Frustrating spins 1 on a 9-site fragment of the face-centred cubic lattice

All 9 sites have spin s = 1. H = Σ J Sᵢ·Sⱼ over 16 bonds:
J = 2 on 5–9, 6–9, 7–9, 8–9
J = 1 on 1–5, 1–6, 2–5, 2–7, 3–6, 3–8, 4–7, 4–8
J = x on 5–6, 5–7, 6–8, 7–8
As x rises from 0, bound the first point x* at which the ground state's total spin changes.

Bounds are rounded outwards (lower ones down, upper ones up), and the intercepts and slopes of the states' lines are rounded up. Percentages come from the printed bounds.

Write H = A + xB. For x ≤ 0, Lieb–Mattis applies to the sublattices {1,2,3,4,9} and {5,6,7,8}, of spins 5×1 = 5 and 4×1 = 4, so S = 1. Let E be the lowest energy with S = 1, and F that of the other 9 sectors. Certified diagonalization (0.5 s) gives, at x = 0:
S | multiplets | energy ≥ | slope ⟨B⟩ ≤
0 | 232 | −18.600 | 3.613
1 | 603 | −20.212 | 3.731
2 | 750 | −18.912 | 3.774
3 | 672 | −16.974 | 3.830
4 | 468 | −14.410 | 3.887
The 5 sectors left out have energy ≥ −11.220.

Split B into solvable pieces, with S(…) summing spins:
  S(5,8)·S(6,7) ≥ −2×(2 + 1) = −6
So B ≥ −6. By Weyl, F ≥ −18.912 − 6x while E's state at x = 0 gives E ≤ −20.211 + 3.731x, so x* ≥ 1.299/9.731 ≥ 0.133.

E and F are concave, so they lie above their chords and below their states' lines ⟨A⟩ + x⟨B⟩. The spin holds while one of E's lines is under F's chords, and has changed once one of F's lines is under E's chords. A coarse scan first finds the spin changed at x = 1.5, so start there.
x = 1.5: E ≥ −15.083 with line −18.889 + 2.538x, and F ≥ −15.591 (S = 2) with line −15.287 − 0.201x.
  −20.211 + 3.731x minus F's chord is −1.299 at 0 and 0.9765 at 1.5, so x* ≥ 1.5×1.299/2.2755 ≥ 0.85.
  −15.287 − 0.201x minus E's chord is 4.925 at 0 and −0.5055 at 1.5, so x* ≤ 1.5×4.925/5.4305 ≤ 1.37.
x = 1: E ≥ −16.622 with line −19.991 + 3.37x, and F ≥ −15.512 (S = 2) with line −15.387 − 0.123x.
  [0, 1] is safe: at worst, where two of E's lines meet at 0.22/0.361, −17.937 < −16.840.
  −19.991 + 3.37x minus F's chord is −1.109 at 1 and 0.655 at 1.5, so x* ≥ 1 + 0.5×1.109/1.764 ≥ 1.314.
  −15.287 − 0.201x minus E's chord is 1.134 at 1 and −0.5055 at 1.5, so x* ≤ 1 + 0.5×1.134/1.6395 ≤ 1.346.
x = 1.36: E ≥ −15.471 with line −19.484 + 2.952x, and F ≥ −15.565 (S = 2) with line −15.329 − 0.172x.
  −19.484 + 2.952x minus F's chord is −1.02 at 1 and 0.09572 at 1.36, so x* ≥ 1 + 0.36×1.02/1.11572 ≥ 1.3291.
  −15.329 − 0.172x minus E's chord is 1.121 at 1 and −0.09192 at 1.36, so x* ≤ 1 + 0.36×1.121/1.21292 ≤ 1.3328.

So 1.3291 ≤ x* ≤ 1.3328. The width is 0.28% of the lower end, and Weyl's bound reached 10% of that end. To first order in x, S = 0 would cross at (−18.6 + 20.212)/(3.731 − 3.613) ≈ 13.7. Classical spins start to cant near 1.00. Further diagonalization finds a ground state with S = 2 at x = 1.34 and 1.5; S = 3 at x = 2; S = 4 at x = 3; S = 1 at x = 5 and 10.